An exciton in a dielectric quantum well

Both carriers lie in the midplane of a slab of width L = 4, with 7/3 times its surroundings' permittivity, so v = 1/r + 2Σ 0.4ⁿ/√(r² + 16n²) over n ≥ 1. In excitonic units the relative motion in the continuum plane has H = −½∇² + V, with V = −v. Enclose E, the second level with angular momentum m = 2.

Bounds are rounded outwards (lower ones down, upper ones up), and coefficients so as to lower each tangent and raise the parabola. Gaps and percentages come from the printed numbers.

On radial functions, with measure r dr, H = −½(d²/dr² + (1/r)d/dr) + 2/r² + V. Near 0, v ≈ 1/r + 0.2554, and far out v ≈ (7/3)/r − (1120/27)/r³. Since V ≥ −(7/3)/r, the Coulomb level with one node, n = 7/2, gives E ≥ −(7/3)²/(2·3.5²) = −2/9. V is convex in 1/r, so it lies above its tangent at r = 7.4, −0.0477 − 1.669/r. Hence E ≥ −0.0477 − 1.669²/(2·3.5²) ≥ −0.1614. V is concave in r², so it lies below the parabola −0.2432 + 0.0004471r² that touches at r = 13. Its frequency is ω = √0.0008942, so E ≤ −0.2432 + 5ω ≤ −0.0936.

Some values, each from the unrounded v:
r | r·v | V | tangent | parabola
0.3 | 1.08 | −3.59 | −5.61 | −0.243
1 | 1.25 | −1.25 | −1.72 | −0.243
3 | 1.64 | −0.546 | −0.604 | −0.239
5 | 1.87 | −0.373 | −0.382 | −0.232
8 | 2.05 | −0.256 | −0.256 | −0.215
10 | 2.12 | −0.212 | −0.215 | −0.198
20 | 2.25 | −0.113 | −0.131 | −0.0644
30 | 2.29 | −0.0764 | −0.103 | 0.159
50 | 2.32 | −0.0464 | −0.0811 | 0.875

Temple's E ≥ ⟨H⟩ − variance/(ρ − ⟨H⟩) needs a floor ρ under all but two levels of m = 2. The tangent at r = 11, with n = 9/2, gives −0.0233 − 1.886²/(2·4.5²) ≥ −0.1112. That is used as ρ.

Lehmann's and Ritz's bounds from r² (1 + (α − 0.4)r)exp(−αr), with a geometric sequence of α chosen afresh in each row. The moments (uncertified) are Ritz's, and the variance is that of the mixture with the highest Temple bound. Gaps are relative to the binding at the best upper bound.
functions | first α | ratio | ⟨r⟩ | ⟨v⟩ | variance | lower | upper | gap/binding | seconds, given the α
2 | 0.46 | 1.2 | 10.8 | 0.239 | 2.6e-5 | −0.14579 | −0.14501 | 0.0054 | 0.01
3 | 0.46 | 1.3 | 10.5 | 0.245 | 5.6e-6 | −0.14534 | −0.14521 | 8.9e-4 | 0.009
4 | 0.5 | 1.2 | 10.3 | 0.248 | 3.6e-8 | −0.14527749 | −0.14527661 | 6.1e-6 | 0.01
6 | 0.5 | 1.2 | 10.3 | 0.248 | 1.0e-8 | −0.14527686 | −0.14527667 | 1.3e-6 | 0.02
9 | 0.3 | 1.2 | 10.3 | 0.248 | 1.8e-10 | −0.1452767355 | −0.1452767306 | 3.4e-8 | 0.02

So −0.1452767355 ≤ E ≤ −0.1452767306. Half of the variance comes from r < 5.5 with two functions, and from r < 26 with 9. Relative to the binding energy, the earlier lower bounds fall short of the best upper one by 53% (Coulomb) and 11% (tangent).

Varying L:
L | tangent | parabola | lower | upper
1.4 | −0.2022 | −0.1054 | −0.18586 | −0.18585
2.8 | −0.1778 | −0.0991 | −0.16019 | −0.16018
4 | −0.1614 | −0.0936 | −0.14528 | −0.14527
5.6 | −0.1447 | −0.0871 | −0.13095 | −0.13094
11.2 | −0.1106 | −0.0712 | −0.10286 | −0.10285